Raising a lower bound with cutting planes, one fixed square at a time: one B–C π bond of the cation [B+]=C with its B–C bond stretched to 2.10 Å

The cation CH₂B⁺ (SMILES [B+]=C), with its B–C bond stretched from 1.34 to 2.10 Å. We keep 2 electrons in 2 localized RHF/def2-SVP orbitals, and freeze the other 10. Filled in the mean field: 1 = π(B–C). Empty: 2 = π*(B–C).

Let a_p and b_p remove an up and a down electron from orbital p, and E_pq = a_p†a_q + b_p†b_q. Then H = Σ h_pq E_pq + ½ Σ (pq|rs) (E_pq E_rs − δ_qr E_ps) is defined by these rounded integrals, with h_pq = h_qp and (pq|rs) = (qp|rs) = (rs|pq). Any others are set to zero. That can drop small repulsion integrals, apart from their mean field, which we add to h. With that and the rounding, this H is only a model of the active space. Energies are in millihartree.
h11 = −958, h22 = −805, h12 = 75
(11|11) = 401, (11|22) = 354, (22|22) = 399
(12|12) = 125
(11|12) = −75, (22|12) = 25

E₀ is the lowest energy of this finite-basis H for 2 electrons with total spin 0. ⟨H⟩ is linear in the moments γ_pq = ⟨E_pq⟩ and Γ(pq|rs) = ⟨E_pq E_rs⟩ − δ_qr γ_ps, the spin-free one- and two-electron reduced density matrices (RDMs). As H is real, we can take the state to be real, with γ_pq = γ_qp and Γ(pq|rs) = Γ(rs|pq) = Γ(qp|sr). Minimizing ⟨H⟩ over all values of the moments that meet a chosen set of necessary conditions is a semidefinite program, and gives a lower bound (the variational 2-RDM method, or bootstrap).

Our operators are the excitations E_pq, the triplet excitations M_pq = √6 b_p†a_q, the singlet pairs S_pq = b_q a_p + b_p a_q, the triplet pairs T_pq = √6 a_q a_p, the hole pairs S† and T†, and c_p = √2 a_p and c†. The square roots only clear fractions. Averaging a state over all directions of its spin leaves γ and Γ unchanged, so we always do so, for trial states too. Then γ and Γ determine the averages of our operators' products. Normal ordering gives
⟨E_pq†E_rs⟩ = δ_pr γ_qs + Γ(qp|rs)
⟨M_pq†M_rs⟩ = 3δ_pr γ_qs − Γ(qp|rs) − 2Γ(qs|rp)
⟨S_pq†S_rs⟩ = Γ(pr|qs) + Γ(ps|qr)

The N-representability conditions that we impose are:
- Sum rules, two for the number of electrons and one for the total spin: R = Σ γ_pp − 2, R_pq = Σ_r Γ(pq|rr) − γ_pq and V_pq = Σ_r Γ(pr|rq) − γ_pq are zero.
- Box bounds: 0 ≤ γ_pp ≤ 2, 0 ≤ Γ(pp|qq) ≤ 4, and any other γ is within ±1 and Γ within ±2.
- ⟨A†A⟩ ≥ 0 for each single operator A above.
- The square O†O has ⟨O†O⟩ ≥ 0 for every real combination O of the operators in a chosen basis, so that their moment matrix ⟨A†B⟩ is positive semidefinite. It has a block for each type of operator, and the constant 1 counts as type E. Complete blocks give the P (S, T), Q (S†, T†) and G (E, M) conditions. With only two electrons, P alone would already be exact.

This H is small enough to diagonalize, so we do that first. To make a trial state, we take the main kets of the exact lowest state, and optimize and round their amplitudes. This trial state, which we don't normalize, gives an upper bound. In its kets, pq creates the singlet pair a_p†b_q† + a_q†b_p†, and pp creates a_p†b_p†.
ψ = 100|11⟩ − 43|22⟩ + 15|12⟩
Its energy is U ≈ −1569.228, and its correlation energy, counted from its first ket, is 54. The orbitals hold 1.66 and 0.34 electrons. By the gap we mean U minus the lower bound, and by a gain or loss a rise or fall of the lower bound. We also solve with complete blocks beforehand, and use that bound and E₀ to judge our progress and decide when to stop.

We start with an empty basis. The bound is then −2165.

Instead of enlarging the basis, we now add cutting planes: single conditions ⟨O†O⟩ ≥ 0, in which O has up to 5 terms with fixed coefficients. The problem is then a linear program. The most violated cut on a few operators is the lowest eigenvector of their moment matrix at the minimizer. We also try 1 − θ times that matrix plus θ times the trial state's, which favours an O that nearly annihilates ψ. The eigenvectors are scaled and rounded to integers.

If the square averages to −v at the minimizer and to s in ψ, then moving the minimizer a fraction v/(v + s) of the way to ψ satisfies the cut. So its gain has the ceiling gap × v/(v + s). At each step we search all the operators, in the basis or not, for small sets that give a violated cut, and shortlist up to ten by cheap estimates that use ψ. We make their cuts for θ = 0, 0.5, 0.8 and 0.95, and discard any that the minimizer satisfies. We try the rest by solving again, and keep the best. Those that we show or work through are picked afterwards: the winner, and a random sample that favours cuts from the same set. Choices are made before rounding, and ties or very near ties are broken arbitrarily. Gains, losses and computed bounds follow from the rounded gaps, so a very small gain or loss shows as zero. Moments, matrix entries, weights and other diagnostics are each rounded from unrounded values, so they can disagree in the last digits, or show as zero when small. Numbers are computed in floating point unless they are called proved. Proved bounds are rounded outwards, and the windows between them come from the printed numbers, as do percentages. By the minimizer we mean the optimal moments, taken near their analytic centre if they aren't unique.

The dual solution is a certificate: it writes ⟨H⟩ as the bound plus nonnegative terms, such as weighted squares. A term's slack is its value in ψ, so the slacks add up to the gap and show where the bound, or ψ, falls short. In a tight certificate, an operator's square can therefore have a large weight only if the operator nearly annihilates ψ. A certificate's split into squares isn't unique, so squares that we quote in different places can come from different splits.

Step 1. The gap is 596. We try 11 cuts, and show 6.
Terms with most slack, taking at most one from each block: 200(2 + Γ(12|22)) has 379; 125(2 + Γ(12|12)) has 163.
The minimizer has Γ(12|22) = −2 (−0.10 in ψ; coefficient 50 in ⟨H⟩, counting every term with this moment) and Γ(12|12) = −2 (−0.70 in ψ; coefficient 125 in ⟨H⟩). For A = E12, B = E21 and C = E22,
⟨A†A⟩ = γ22 + Γ(12|21) = 0
⟨A†B⟩ = Γ(12|12) = −2, ⟨B†B⟩ = γ11 + Γ(12|21) = 2
⟨A†C⟩ = Γ(12|22) = −2, ⟨B†C⟩ = γ12 + Γ(12|22) = −2.54, ⟨C†C⟩ = γ22 + Γ(22|22) = 0
In ψ, these entries are 0.37; −0.70, 1.70; −0.10, 0.03, 0.64.
θ | O | ⟨O†O⟩ | in ψ | ceiling | gain
0 | A + B + C | −11 | 1.2 | 537 | 400
0.8 | 2A + B + C | −19 | 0.7 | 575 | 462
0 | E12 + E22 | −4.0 | 0.80 | 497 | 203
0.5 | M11 + M12 − M22 | −24 | 0.1 | 594 | 400
0.8 | M12 − M22 | −12 | 0.4 | 577 | 400
0.8 | S12 + S22 | −8.0 | 0.25 | 578 | 400
We keep the square of 2 E12 + E21 + E22. To see why E12 and E21 go together, note that E12|22⟩ = E21|11⟩. These kets have amplitudes −43 and 100 in ψ, so they cancel in E12 + 0.43 E21. Its square averages to 0.087 in ψ, against 0.37 for E12 alone.

Step 2. The gap is 133.5. We try 14 cuts, and show 7.
Terms with most slack: 50(1 − γ12) has 43; 13(2 − Γ(11|12)) has 22.
The minimizer has Γ(11|12) = 2 (0.24 in ψ; coefficient −150 in ⟨H⟩). For A = E11, B = E12 and C = E21,
⟨A†A⟩ = γ11 + Γ(11|11) = 1
⟨A†B⟩ = γ12 + Γ(11|12) = 3, ⟨B†B⟩ = γ22 + Γ(12|21) = 2
⟨A†C⟩ = Γ(11|12) = 2, ⟨B†C⟩ = Γ(12|12) = −1.75, ⟨C†C⟩ = γ11 + Γ(12|21) = 2
In ψ, these entries are 3.29; 0.383, 0.374; 0.24, −0.70, 1.70.
θ | O | ⟨O†O⟩ | in ψ | ceiling | gain
0 | A − B − C | −8.5 | 2.7 | 101 | 72.3
0.8 | 3B + 2C − A | −20 | 1.8 | 122 | 33.3
0.95 | 9B + 4C − 2A | −68 | 2.6 | 129 | 18.9
0 | E11 − E12 | −3.0 | 2.9 | 68 | 40.2
0.95 | 4 E12 + 2 E22 − E11 | −7.0 | 6.9 | 67 | 10.4
0.5 | M12 − M21 | −10 | 1.6 | 115 | 27.0
0.8 | 2 S12† + S22† | −8.0 | 1.6 | 111 | 43.7
We keep the square of E11 − E12 − E21.

Step 3. The gap is 61.2. We try 15 cuts, and show 6.
The minimizer has Γ(12|22) = −2 (−0.10 in ψ; coefficient 50 in ⟨H⟩) and Γ(11|12) = 1.64 (0.24 in ψ; coefficient −150 in ⟨H⟩). For A = E22, B = E11, C = E12 and D = E21,
⟨A†A⟩ = γ22 + Γ(22|22) = 1
⟨A†B⟩ = Γ(11|22) = 1, ⟨B†B⟩ = γ11 + Γ(11|11) = 1
⟨A†C⟩ = Γ(12|22) = −2, ⟨B†C⟩ = γ12 + Γ(11|12) = 1.29, ⟨C†C⟩ = γ22 + Γ(12|21) = 2
⟨A†D⟩ = γ12 + Γ(12|22) = −2.36, ⟨B†D⟩ = Γ(11|12) = 1.64, ⟨C†D⟩ = Γ(12|12) = 0.43, ⟨D†D⟩ = γ11 + Γ(12|21) = 2
In ψ, these entries are 0.64; 0.04, 3.29; −0.105, 0.38, 0.374; 0.03, 0.24, −0.70, 1.70.
θ | O | ⟨O†O⟩ | in ψ | ceiling | gain
0 | 3A − 2B + 2C + 2D | −55 | 15 | 48 | 7.1
0.5 | 2A − B + C + D | −17 | 4.8 | 48 | 7.1
0.8 | 3C + 3A + 2D − B | −43 | 5.8 | 54 | 8.0
0.95 | 5C + 2D + 2A − B | −11 | 1.2 | 55 | 4.6
0 | M12 − M22 | −9.0 | 0.38 | 59 | 5.4
0.5 | M21 − M22 | −6.9 | 3.5 | 41 | 4.8
We keep the square of 3 E12 + 3 E22 + 2 E21 − E11.

Step 4. The gap is 53.2. We try 13 cuts, and show 5.
Terms with most slack: the square of E11 − E12 − E21 with weight 8.6 has 23; the square of E12 + 0.5 E21 + 0.5 E22 with weight 105 has 18.
The minimizer has Γ(12|12) = −2 (−0.70 in ψ; coefficient 125 in ⟨H⟩). For A = M12 and B = M21,
⟨A†A⟩ = 3γ22 − 2Γ(11|22) − Γ(12|21) = 0
⟨A†B⟩ = −3Γ(12|12) = 6, ⟨B†B⟩ = 3γ11 − 2Γ(11|22) − Γ(12|21) = 2.74
In ψ, these entries are 0.90; 2.10, 4.88.
θ | O | ⟨O†O⟩ | in ψ | ceiling | gain
0 | A − B | −9.3 | 1.6 | 45 | 0.5
0.5 | 2A − B | −21 | 0.1 | 53 | 20.0
0.5 | 3 E12 + 2 E21 − 1 | −8.2 | 1.4 | 45 | 18.0
0 | 4 E12 + 3 E21 − E11 | −16 | 3.3 | 44 | 19.9
0.8 | 2 E12 + E21 | −1.7 | 0.40 | 43 | 18.1
We keep the square of 2 M12 − M21. Note that M12|22⟩ = −M21|11⟩. These kets have amplitudes −43 and 100 in ψ, so they cancel in M12 − 0.43 M21. Its square averages to 0 in ψ, against 0.90 for M12 alone.

Step 5. The gap is 33.2. We try 10 cuts, and show 4.
The minimizer has Γ(11|12) = 0.59 (0.24 in ψ; coefficient −150 in ⟨H⟩) and γ11 = 1.42 (1.66 in ψ). For A = M11 and B = M12,
⟨A†A⟩ = 3γ11 − 3Γ(11|11) = 0
⟨A†B⟩ = 3γ12 − 3Γ(11|12) = −0.878, ⟨B†B⟩ = 3γ22 − 2Γ(11|22) − Γ(12|21) = 1.73
In ψ, these entries are 0.11; −0.315, 0.90.
θ | O | ⟨O†O⟩ | in ψ | ceiling | gain
0 | 2A + B | −1.8 | 0.08 | 32 | 24.9
0.5 | 3A + B | −3.5 | <0.01 | 33 | 23.7
0.8 | 3 S12 + S22 | −2.4 | <0.01 | 33 | 23.7
0.8 | 3 S12† − S11† | −2.4 | <0.01 | 33 | 23.7
We keep the square of 2 M11 + M12. Note that M11|12⟩ = M12|22⟩. These kets have amplitudes 15 and −43 in ψ, so they cancel in M11 + 0.35 M12. Its square averages to less than 0.0001 in ψ, against 0.11 for M11 alone.

Step 6. The gap is 8.27. We try 23 cuts, and show 8.
Terms with most slack: the square of M11 + 0.5 M12 with weight 67 has 1.4; the square of M12 − 0.5 M21 with weight 42 has 1.0; the square of M11 with weight 5.9 has 0.6.
The minimizer has γ22 = 0 (0.34 in ψ) and γ12 = 0.29 (0.14 in ψ; coefficient 150 in ⟨H⟩). For A = M12, B = M11 and C = M21,
⟨A†A⟩ = 3γ22 − 2Γ(11|22) − Γ(12|21) = 0
⟨A†B⟩ = 3γ12 − 3Γ(11|12) = 0, ⟨B†B⟩ = 3γ11 − 3Γ(11|11) = 0
⟨A†C⟩ = −3Γ(12|12) = 1.5, ⟨B†C⟩ = −3Γ(11|12) = −0.87, ⟨C†C⟩ = 3γ11 − 2Γ(11|22) − Γ(12|21) = 6
In ψ, these entries are 0.902; −0.3147, 0.11; 2.0977, −0.732, 4.878.
θ | O | ⟨O†O⟩ | in ψ | ceiling | gain
0 | 3A − 2B − C | −6.5 | 1.7 | 6.6 | 1.27
0.5 | 5A − 4B − 2C | −20 | 2.7 | 7.3 | 1.03
0.8 | 2B − 2A + C | −3.5 | 0.12 | 8.0 | 0.00
0.95 | 7B − 7A + 4C | −37 | <0.1 | 8.3 | 0.00
0.95 | 5 E12 + 2 E21 | −2.0 | 2.2 | 3.9 | 2.75
0.95 | 7 M12 − 3 M21 | −9.0 | <0.01 | 8.3 | 2.91
0 | 3 S11† + 2 S12† + S22† | −4.3 | 1.1 | 6.6 | 1.27
0.95 | 7 S11† + 3 S22† | −6.0 | <0.01 | 8.3 | 2.91
We keep the square of 7 M12 − 3 M21.

Step 7. The gap is 5.36. We try 14 cuts, and show 6.
Terms with most slack: the square of M11 + 0.5 M12 with weight 67 has 1.4; the square of M12 − 0.5 M21 with weight 28 has 0.7.
The minimizer has Γ(11|11) = 1.647 (1.626 in ψ) and γ11 = 1.647 (1.663 in ψ). For A = M11 and B = M12,
⟨A†A⟩ = 3γ11 − 3Γ(11|11) = 0
⟨A†B⟩ = 3γ12 − 3Γ(11|12) = −0.265, ⟨B†B⟩ = 3γ22 − 2Γ(11|22) − Γ(12|21) = 1.06
In ψ, these entries are 0.1098; −0.3147, 0.902.
θ | O | ⟨O†O⟩ | in ψ | ceiling | gain
0 | 4A + B | −1.1 | 0.14 | 4.8 | 3.83
0.8 | 3A + B | −0.53 | 0.002 | 5.3 | 5.03
0.95 | 7 M11 − 7 M22 + 2 M21 | −25 | <0.1 | 5.4 | 0.00
0.8 | 3 M22 − M12 | −0.53 | 0.002 | 5.3 | 5.03
0.95 | 37 S22 + 16 S11 | −1.2 | 0.03 | 5.2 | 0.02
0.95 | 3 S12† − S11† | −0.35 | 0.001 | 5.3 | 5.03
We keep the square of 3 M11 + M12.

Step 8. The gap is 0.327. We try 21 cuts, and show 7.
Terms with most slack: the square of M11 + 0.5 M12 with weight 10 has 0.20; the square of M12 − 0.5 M21 with weight 4.6 has 0.11.
The minimizer has γ11 = 1.61 (1.66 in ψ) and γ12 = 0.09 (0.14 in ψ; coefficient 150 in ⟨H⟩). For A = M11 and B = M12,
⟨A†A⟩ = 3γ11 − 3Γ(11|11) = 0.1667
⟨A†B⟩ = 3γ12 − 3Γ(11|12) = −0.4167, ⟨B†B⟩ = 3γ22 − 2Γ(11|22) − Γ(12|21) = 1
In ψ, these entries are 0.109765; −0.31466, 0.902025.
θ | O | ⟨O†O⟩ | in ψ | ceiling | gain
0 | 5A + 2B | −0.17 | 0.059 | 0.243 | 0.162
0.5 | 8A + 3B | −0.33 | 0.040 | 0.292 | 0.203
0.8 | 11A + 4B | −0.50 | 0.024 | 0.31 | 0.222
0.95 | 17A + 6B | −0.83 | 0.004 | 0.33 | 0.240
0.95 | 17 M22 − 6 M12 | −0.83 | 0.004 | 0.33 | 0.240
0.5 | 8 S12 + 3 S22 | −0.22 | 0.026 | 0.292 | 0.203
0.8 | 16 S11† + 7 S22† | −0.44 | 0.047 | 0.30 | 0.098
We keep the square of 17 M11 + 6 M12.

Step 9. The gap is 0.087. We try 22 cuts, and show 7.
Terms with most slack: the square of M12 − 0.5 M21 with weight 3.5 has 0.083.
The minimizer has Γ(12|22) = −0.116 (−0.105 in ψ; coefficient 50 in ⟨H⟩). For A = S12 and B = S22,
⟨A†A⟩ = Γ(11|22) + Γ(12|21) = 0.079734
⟨A†B⟩ = 2Γ(12|22) = −0.232558, ⟨B†B⟩ = 2Γ(22|22) = 0.67774
In ψ, these entries are 0.0731767; −0.2097732, 0.60135.
θ | O | ⟨O†O⟩ | in ψ | ceiling | gain
0 | 29A + 10B | −0.053 | 0.0081 | 0.075 | 0.002
0.5 | 26A + 9B | −0.040 | 0.0029 | 0.081 | 0.003
0.8 | 23A + 8B | −0.027 | 0.0003 | 0.086 | 0.003
0.95 | 20A + 7B | −0.013 | 0.0003 | 0.085 | 0.004
0.8 | 3 M12 + 2 M11 − M21 | −0.39 | <0.001 | 0.087 | 0.000
0.8 | 16 M12 − 7 M21 | −0.68 | 0.070 | 0.079 | 0.075
0.5 | 9 S22 + 4 S11 | −0.23 | 0.055 | 0.070 | 0.067
We keep the square of 16 M12 − 7 M21.

With 9 cuts, the bound is −1569.240 and the gap is 0.012. We stop here, because the gap meets our target of 0.055. We did try 18 more cuts, which would have gained up to 0.004, but we leave them out. These are the cuts' weights in the final certificate, and what each is now worth:
step | gain when added | weight now | loss if removed now
1 | 462 | 0 | 0.000
2 | 72.3 | 0 | 0.000
3 | 8.0 | 0 | 0.000
4 | 20.0 | 0 | 0.000
5 | 24.9 | 0 | 0.000
6 | 2.91 | 0.40 | 0.447
7 | 5.03 | 1.3 | 0.071
8 | 0.240 | 0.29 | 0.217
9 | 0.075 | 0.11 | 0.075
Putting the cuts' terms into the basis instead (7 more operators), so that the solver can choose the coefficients, leaves a gap of 0.004.

For comparison, we can always take the most violated cut that we find, with θ = 0. To offset the factors √6, we divide the violations in blocks M, T and T† by 3 before comparing them. That gives these cuts and gaps: S12 + S22 → 195.8; 2 S22 + S11 → 91.8; 2 S11 + S22 → 50.0; S11 + S22 → 36.1; 2 S12 + 2 S22 + S11 → 36.1; 2 S12 − S11 → 24.97; 4 S12 − S11 → 17.55; 2 S12 + S22 → 8.27; 4 S22 + S11 → 6.44. After as many cuts, the search above had 0.012.

Completing every block, which gives all of P, Q and G, would leave a gap of 0.004. Adding the T1 and T2 conditions as well, ⟨O†O + OO†⟩ ≥ 0 for every cubic O, would leave 0.004.

For a proof in whole numbers, we take the conditions that we chose, and leave out operators or split blocks wherever that loses little. We then search for whole numbers near their sum-of-squares certificate for 400⟨H⟩, by lattice reduction and simulated annealing, having found nothing good enough for 2⟨H⟩, 4⟨H⟩, 10⟨H⟩, 20⟨H⟩, 40⟨H⟩ or 100⟨H⟩.

Single squares, with |O|² = O†O: 500|3 M11 + M12|² + 162|7 M12 − 3 M21|² + 116|17 M11 + 6 M12|² + 44|16 M12 − 7 M21|²
Sum rules: −313834 R + 116780 R11 + 19992 R12 + 79800 R22 + 77492 V11
Subtract the averages of all these from 400⟨H⟩. For example, these coefficients of 400⟨H⟩ split as follows:
γ11: −383200 = 124914 (single squares) − 508106 (sum rules) − 8 (remainder)
γ12: 60000 = 79992 (single squares) − 19992 (sum rules)
Γ(11|11): 80200 = −114072 (single squares) + 194272 (sum rules)
Γ(11|12): −60000 = −79992 (single squares) + 19992 (sum rules)
Γ(12|12): 50000 = 49980 (single squares) + 20 (remainder)
Γ(12|21): 50000 = −27492 (single squares) + 77492 (sum rules)
Γ(12|22): 20000 = 19992 (sum rules) + 8 (remainder)
The remainder is −627668 − 8γ11 + 4Γ(11|22) + 20Γ(12|12) + 8Γ(12|22), which by the box bounds is at least −627740.
So E₀ ≥ −627740/400. The computed bound was −1569.240, so this shorter proof gives up 0.110.

With the trial state, we have proved −1569.350 ≤ E₀ ≤ −1569.228, a window of 0.122, or 0.23% of ψ's correlation energy. Our earlier diagonalization gave E₀ ≈ −1569.232, so the lower bound is off by 0.118 and the upper by 0.004.